Blume–Capel model on the breathing kagome lattice, with J₁, J₂, J₃, J₄ and D

The infinite breathing kagome lattice has sites (0,0), (2,0), (0,2), repeated with periods (5,0) and (0,5), with metric R² = x² + xy + y². Each site has a spin S = 0 or ±1, and H = Σ J SᵢSⱼ + Σ D Sᵢ², counting each pair once, with couplings labelled by symmetry class.

class | R² | example | pairs per site
1 | 4 | (0,0) to (2,0) | 1
2 | 9 | (−3,0) to (0,0) | 1
3 | 19 | (−3,0) to (0,2) | 2
4 | 25 | (0,0) to (5,0) | 2

Bound the ground-state energy per site, E₀, for (J₁, J₂, J₃, J₄, D) = (4, 2, 2, 1, −1), (20, −3, −2, 3, 5), (3, 3, 2, 3, −1) and (8, 3, 1, 1, 3).

With spatial averages Q = ⟨S²⟩ and C = ⟨SᵢSⱼ⟩, the energy per site is E = J₁C₁ + J₂C₂ + 2J₃C₃ + 2J₄C₄ + DQ. An inequality that holds in every state of a small cluster can be averaged over all the cluster's symmetry images. That makes it a linear constraint on these moments in any configuration, periodic or not. Below, a, b, c, … are the values on a cluster's sites, in order, and brackets give the classes of their pairs. Each step adds a constraint that the last optimum violates, and minimizes E again. The steps were picked from a wider search, with the final certificate known.

For (4, 2, 2, 1, −1), E = −Q + 4C₁ + 2C₂ + 4C₃ + 2C₄. Term by term, E ≥ −13 at the moments (Q, C₁, C₂, C₃, C₄) = (1, −1, −1, −1, −1).
On the triangle a (0,0), b (5,0), c (0,2) [ac in class 1; bc in 3; ab in 4], ab + ac + bc ≥ −1 in all 3³ states, so L₁ = 1 + C₁ + C₃ + C₄ ≥ 0. It was −2 at the last optimum; now linear programming gives E ≥ −9 at (1, −1, −1, −1, 1).
On the equilateral triangle a (5,0), b (0,2), c (2,5) [all pairs in class 3], ab + ac + bc ≥ −1 in all 3³ states, so L₂ = 1 + 3C₃ ≥ 0. It was −2; now E ≥ −23/3 at (1, −1, −1, −1/3, 1/3).
On (0,0), (2,0), (0,2) [all pairs in class 1], ab + ac + bc ≥ −1 in all 3³ states, so L₃ = 1 + 3C₁ ≥ 0. It was −2; now E ≥ −19/3 at (1, −1/3, −1, −1/3, −1/3).
On (0,−3), (−3,0), (0,0) [all pairs in class 2], ab + ac + bc ≥ −1 in all 3³ states, so L₄ = 1 + 3C₂ ≥ 0. It was −2; now E ≥ −5 at (1, −1/3, −1/3, −1/3, −1/3).
On a (0,−3), b (−3,0), c (0,0), d (2,0), e (0,2), add these lines, whose means follow the arrows:
  cd + ce + de → 3C₁
  ab + ac + bc → 3C₂
  ad + be → 2C₃
  ae + bd → 2C₄
Over 3⁵ states the least sum is −2, so L₅ = 2 + 3C₁ + 3C₂ + 2C₃ + 2C₄ ≥ 0. It was −4/3; now E ≥ −37/9 at (1, −1/3, 1/9, −1/3, −1/3).
The certificate is E + 37/9 = (2/3)L₁ + (2/3)L₂ + (4/9)L₃ + (2/3)L₅ + (1 − Q), in which no term is negative. From above, a search of periodic cells suggests S = −1 where x − y ≡ 0, 2, 7, 10, 13, 18, 20, 23, 27 mod 30; otherwise S = +1 (18-site cell). Per cell SᵢSⱼ sums to −6 over 18, 2 over 18, −12 over 36 and −12 over 36 pairs, which matches the optimum, so E₀ = −37/9.
Relative to the ordering energy (a uniformly random configuration’s energy minus this one’s), −2/3 + 37/9 = 31/9, the gap went 258%, 142%, 103%, 65%, 26%, 0, and dropping one constraint reopens it to 13% (L₁), 39% (L₂), 26% (L₃) or 26% (L₅). For general couplings the multipliers are (6J₄ − 2J₂)/3 on L₁, (2J₃ − 2J₄)/3 on L₂, (3J₁ − J₂ − 6J₄)/9 on L₃, J₂/3 on L₅ and −D on (1 − Q). Varying D alone, the proof holds for D ≤ 0.

For (20, −3, −2, 3, 5), E = 5Q + 20C₁ − 3C₂ − 4C₃ + 6C₄. With L₁ to L₅, E ≥ −59/3 at (0, −1/3, 1, 1, −1).
On (−3,0), (0,2) [in class 3], the integer N = a−b has ⟨N⟩ = 0 and ⟨N²⟩ = 2Q − 2C₃, so N(N−1) ≥ 0 gives L₆ = Q − C₃ ≥ 0. It was −1; now E ≥ −46/3 at (1/3, −1/3, 1, 1/3, −1).
On (−3,0), (0,0) [in class 2], (b−a)(b−a−1) ≥ 0 gives L₇ = Q − C₂ ≥ 0. It was −2/3; now E ≥ −44/3 at (1, −1/3, 1, 1, −1).
On (0,−3), (−5,0), (0,0) [ac in 2; ab in 3; bc in 4], −ab − ac + bc ≥ −1 in all 3³ states, so L₈ = 1 − C₂ − C₃ + C₄ ≥ 0. It was −2; now E ≥ −104/9 at (1/9, −1/3, 1/9, 1/9, −7/9).
On (0,0), (5,0) [in class 4], a² + ab ≥ 0 in all 3² states, so L₉ = Q + C₄ ≥ 0. It was −2/3; now E ≥ −28/3 at (1/3, −1/3, 1/3, 1/3, −1/3).
On the sites of L₅, add:
  a² + b² + d² + e² → 4Q
  cd + ce → 2C₁
  −3ab → −3C₂
  −2(ad + be) → −4C₃
  2(ae + bd) → 4C₄
Over 3⁵ states the least sum is −1, so L₁₀ = 1 + 4Q + 2C₁ − 3C₂ − 4C₃ + 4C₄ ≥ 0. It was −2; now E ≥ −23/3 at (2/3, −1/3, 1/9, 0, −2/3).
On a (0,0), b (2,0), c (5,0), d (0,2), e (5,2), f (0,5), add:
  8a² + 2(b² + d² + f²) + c² + e² → 16Q
  8(ab + ad) + 4bd + 3ce → 23C₁
  4df + 2bc → 6C₂
  4bf + 2cd − 2(be + ef) → 2C₃
  8(ac + af) → 16C₄
  2cf − 2de → 0, in a further class 4′, with R² = 25
Over 3⁶ states the least sum is −3, so L₁₁ = 3 + 16Q + 23C₁ + 6C₂ + 2C₃ + 16C₄ ≥ 0. It was −4; now E ≥ −15/2 at (5/6, −1/3, 1/3, 0, −2/3).
The certificate is E + 15/2 = (1/4)L₁ + (16/3)L₃ + (3/4)L₈ + (11/12)L₁₀ + (1/12)L₁₁. Take S = 0 at (0,0), (5,5); S = −1 at (−3,0), (0,2), (5,2), (−3,5), (0,5); otherwise S = +1, with periods (10,0), (0,10) (12-site cell). Per cell SᵢSⱼ sums to −4 over 12, 4 over 12, 0 over 24 and −16 over 24 pairs, which matches the optimum, so E₀ = −15/2.
Relative to the ordering energy, 10/3 + 15/2 = 65/6, the gap went 112%, 72%, 66%, 37%, 17%, 1.5%, 0, and dropping one constraint reopens it to 0.77% (L₁), 98% (L₃), 0.92% (L₈), 14% (L₁₀) or 1.5% (L₁₁). The simpler choice of S = −1 where x − y ≡ 0, 7, 8 mod 15; S = +1 for 2, 3, 10; otherwise S = 0 (9-site cell) has moments (2/3, −1/3, −1/3, 2/3, −1/3), so the certificate's nonzero terms are L₁ = 1 and L₈ = 1/3, and it lies (1/4)·1 + (3/4)·(1/3) = 1/2 above the lower bound.

For (3, 3, 2, 3, −1), E = −Q + 3C₁ + 3C₂ + 4C₃ + 6C₄. With L₁ to L₁₁, E ≥ −23/3 at (1, 1/3, −1/9, −1/3, −1).
On the sites of L₈, ab + ac + bc ≥ −1 in all 3³ states, so L₁₂ = 1 + C₂ + C₃ + C₄ ≥ 0. It was −4/9; now E ≥ −7 at (1, 0, 0, 0, −1).
The certificate is E + 7 = (3/2)L₁ + (1/2)L₅ + (3/2)L₁₂ + (1 − Q) + 2(1 + C₄). Take S = −1 at (0,0), (2,0), (0,2), (5,2), (2,5), (5,5); otherwise S = +1, with periods (10,0), (0,10) (12-site cell). Per cell SᵢSⱼ sums to 0 over 12, 0 over 12, 0 over 24 and −24 over 24 pairs, which matches the optimum, so E₀ = −7.
Relative to the ordering energy, −2/3 + 7 = 19/3, the gap went 11%, 0, and dropping one constraint reopens it to 11% (L₁), 3.5% (L₅) or 11% (L₁₂). For general couplings the multipliers are (J₁ − 3J₂ + 6J₃)/4 on L₁, (J₁ + J₂ − 2J₃)/4 on L₅, (J₂ + 6J₃ − 3J₁)/4 on L₁₂, −D on (1 − Q) and 2J₄ − 2J₃ on (1 + C₄). Varying J₃ alone, the proof holds for 1 ≤ J₃ ≤ 3. Above 3 the structure is beaten by S = −1 where x − y ≡ 0, 2, 7, 10, 13, 18 mod 20; otherwise S = +1 (12-site cell), with moments (1, 0, 0, −1/3, −2/3).

For (8, 3, 1, 1, 3), E = 3Q + 8C₁ + 3C₂ + 2C₃ + 2C₄. With L₁ to L₁₂, E ≥ −41/12 at (0, −1/3, −1/3, −1/3, 11/24).
On (0,0), (2,0) [in class 1], a² + b² + 2ab ≥ 0 in all 3² states, so L₁₃ = Q + C₁ ≥ 0. It was −1/3; now E ≥ −8/3 at (1/3, −1/3, −1/3, −1/3, 1/3).
On the sites of L₅, add:
  2(c² + d² + e²) + a² + b² → 8Q
  4(cd + ce + de) → 12C₁
  3(ac + bc) + 2ab → 8C₂
  3(ad + be) → 6C₃
  3(ae + bd) → 6C₄
Over 3⁵ states the least sum is 0, so L₁₄ = 4Q + 6C₁ + 4C₂ + 3C₃ + 3C₄ ≥ 0. It was −2; now E ≥ −4/3 at (1/3, −1/3, −1/3, −1/3, 1).
On a cluster of 7 sites, optimized weights (not listed), checked on all 3⁷ states, give L₁₅ = 2 + 14Q + 28C₁ + 14C₂ + 9C₃ + 9C₄ ≥ 0. It was −4/3; now E ≥ −10/9 at (1/3, −1/3, 1/3, −1/3, 1/9).
The certificate is E + 10/9 = (7/9)L₃ + (1/6)L₁₄ + (1/6)L₁₅. Take S = 0 at (−8,0), (0,0), (5,2), (10,5), (−3,10); S = −1 at (2,−5), (7,−5), (0,−3), (5,−3), (7,0), (12,0), (−10,2), (−5,2), (0,2), (−5,5), (0,5), (5,5), (7,5), (12,5), (−5,10), (0,10), (0,12); otherwise S = +1, with periods (20,−5), (5,15) (39-site cell). Per cell SᵢSⱼ sums to −13 over 39, −5 over 39, −24 over 78 and 0 over 78 pairs, and the moments are (34/39, −1/3, −5/39, −4/13, 0), so −10/9 ≤ E₀ ≤ −41/39. The gap, (1/6)·(2/39) + (1/6)·(4/13) = 7/117, comes from L₁₄ = 2/39 and L₁₅ = 4/13. The search did not close it.
Relative to the ordering energy, 2 + 41/39 = 119/39, the gap went 78%, 53%, 9.2%, 2.0%, and dropping one constraint widens it to 45% (L₃), 3.0% (L₁₄) or 9.2% (L₁₅). The simpler choice of S = −1 where x − y ≡ 0, 7, 8 mod 15; S = +1 for 2, 3, 10; otherwise S = 0 (9-site cell) has moments (2/3, −1/3, −1/3, 2/3, −1/3), so the certificate's nonzero terms are L₁₄ = 1/3 and L₁₅ = 1/3, and it lies (1/6)·(1/3) + (1/6)·(1/3) = 1/9 above the lower bound.

The searches whose results were kept took 0.7 s.